Free energy of a sixteen-vertex model on the square lattice

Each edge of the infinite square lattice is empty (0) or carries a bond (1). A vertex has Boltzmann weight 2 with no bond or two bonds at a right angle; 1 with four bonds; and is otherwise forbidden. Bound κ = lim Z^(1/N), where Z sums these weights on a rectangle of N vertices, with the outgoing edges free. The free energy per vertex is −kT ln κ.

Bounds are rounded outwards (lower ones down, upper ones up). Gaps and percentages come from the printed numbers.

Let λₙ and μₙ be the growth factors of Z per row on an open strip and on a cylinder, with rows of n vertices. Building Z column by column instead uses a matrix S that is symmetric, because the weights are mirror symmetric. Rayleigh's principle for S, with half of a strip as trial vector, gives κ^(n−m) ≥ λₙ/λₘ for even m < n, and tr Sⁿ gives κⁿ ≤ μₙ for even n (Calkin–Wilf).

Each growth factor is the top eigenvalue of a transfer matrix T, in which a row stands for the n edges that lead to the next. Rows equivalent under spatial symmetry form one class. Entry (i, j) sums the weights of all rows of class j that can follow one of class i. Rows that are forbidden, or that nothing can follow, are left out.

With no vertices a row is one free edge, so λ₀ = 2.
Strip of 1, on 0, 1: T = [2 4; 4 1], so λ₁ = (3 + √65)/2 ≈ 5.5311.
Strip of 2, on 00, 01, 11: T = [4 8 8; 4 8 2; 8 4 1] has the characteristic factor x³ − 13x² − 60x + 288, so λ₂ ≈ 15.657.
Cylinder of 2, joined both ways round, on 00, 01, 11: T = [4 0 8; 0 8 0; 8 0 1] has the characteristic factor x² − 5x − 60, so μ₂ = (5 + √265)/2 ≈ 10.639.
Strip of 3, on 000, 001, 010, 011, 101, 111: T = [8 16 0 16 8 16; 8 8 8 20 0 4; 0 16 0 0 16 4; 8 20 0 4 4 2; 8 0 16 8 0 0; 16 8 4 4 0 1] maps (54, 41, 27, 35, 26, 33) to (2384, 1808, 1204, 1562, 1144, 1473), so 1144/26 ≤ λ₃ ≤ 1473/33. Numerically, λ₃ ≈ 44.306.
Cylinder of 3, on 000, 001, 011, 111: T = [8 0 24 0; 0 16 0 4; 8 0 8 0; 0 12 0 1] has the characteristic factor x² − 16x − 128, so μ₃ = 8 + 8√3 ≈ 21.856.
Strip of 4, on 0000, 0001, 0010, 0011, 0101, 0110, 0111, 1001, 1011, 1111: T = [16 32 0 32 0 16 32 16 32 32; 16 16 16 24 16 16 32 0 8 8; 0 16 16 16 16 0 8 16 32 8; 16 24 16 32 0 8 12 8 8 4; 0 16 16 0 32 0 8 0 8 0; 16 32 0 16 0 0 0 32 16 4; 16 32 8 12 8 0 4 8 4 2; 16 0 32 16 0 32 16 0 0 4; 16 8 32 8 8 8 4 0 4 0; 32 16 16 8 0 4 4 4 0 1] maps (34, 24, 18, 23, 10, 21, 17, 20, 15, 17) to (4272, 3064, 2272, 2864, 1248, 2628, 2134, 2500, 1872, 2193), so 2864/23 ≤ λ₄ ≤ 2193/17. Numerically, λ₄ ≈ 125.88.
Cylinder of 4, on 0000, 0001, 0011, 0101, 0111, 1111: T = [16 0 64 0 0 32; 0 32 0 0 40 0; 16 0 48 0 0 4; 0 0 0 32 0 0; 0 40 0 0 8 0; 32 0 16 0 0 1] has the characteristic factor x³ − 65x² − 1280x + 34048, so μ₄ ≈ 75.951.

Each eigenvalue lies between a Rayleigh quotient and the largest ratio (Tv)ᵢ/vᵢ of a positive vector (Collatz–Wielandt), and what follows uses those enclosures unrounded, or the exact values. The table skips some odd n, takes the best m, and gives the least gap so far in ln κ over the estimated entropy, Δ ≈ 0.40 per vertex.
n | m | κ ≥ | κ ≤ | gap/Δ | time
1 | 0 | 2.7655 | – | – | <0.01 s
2 | 0 | 2.7979 | 3.2619 | 38% | <0.01 s
3 | 2 | 2.8297 | – | 36% | <0.01 s
4 | 2 | 2.8353 | 2.9522 | 10% | <0.01 s
5 | 4 | 2.8437 | – | 9.4% | <0.01 s
6 | 4 | 2.8453 | 2.8970 | 4.5% | <0.01 s
8 | 6 | 2.8493 | 2.8788 | 2.6% | <0.01 s
10 | 8 | 2.8515 | 2.8706 | 1.7% | 0.01 s
12 | 10 | 2.8527 | 2.8662 | 1.2% | 0.05 s
14 | 12 | 2.8536 | 2.8636 | 0.87% | 0.2 s
16 | 14 | 2.8542 | 2.8619 | 0.67% | 1 s

Parity matters here: μ₃^(1/3) = 2.796 is below κ.

Altogether 1.0487 ≤ ln κ ≤ 1.0515. Averaging each vertex weight independently, like Pauling, gives κ ≈ 4 × 11/16 = 2.7500, whose logarithm lies 9.3% of Δ below the lower bound.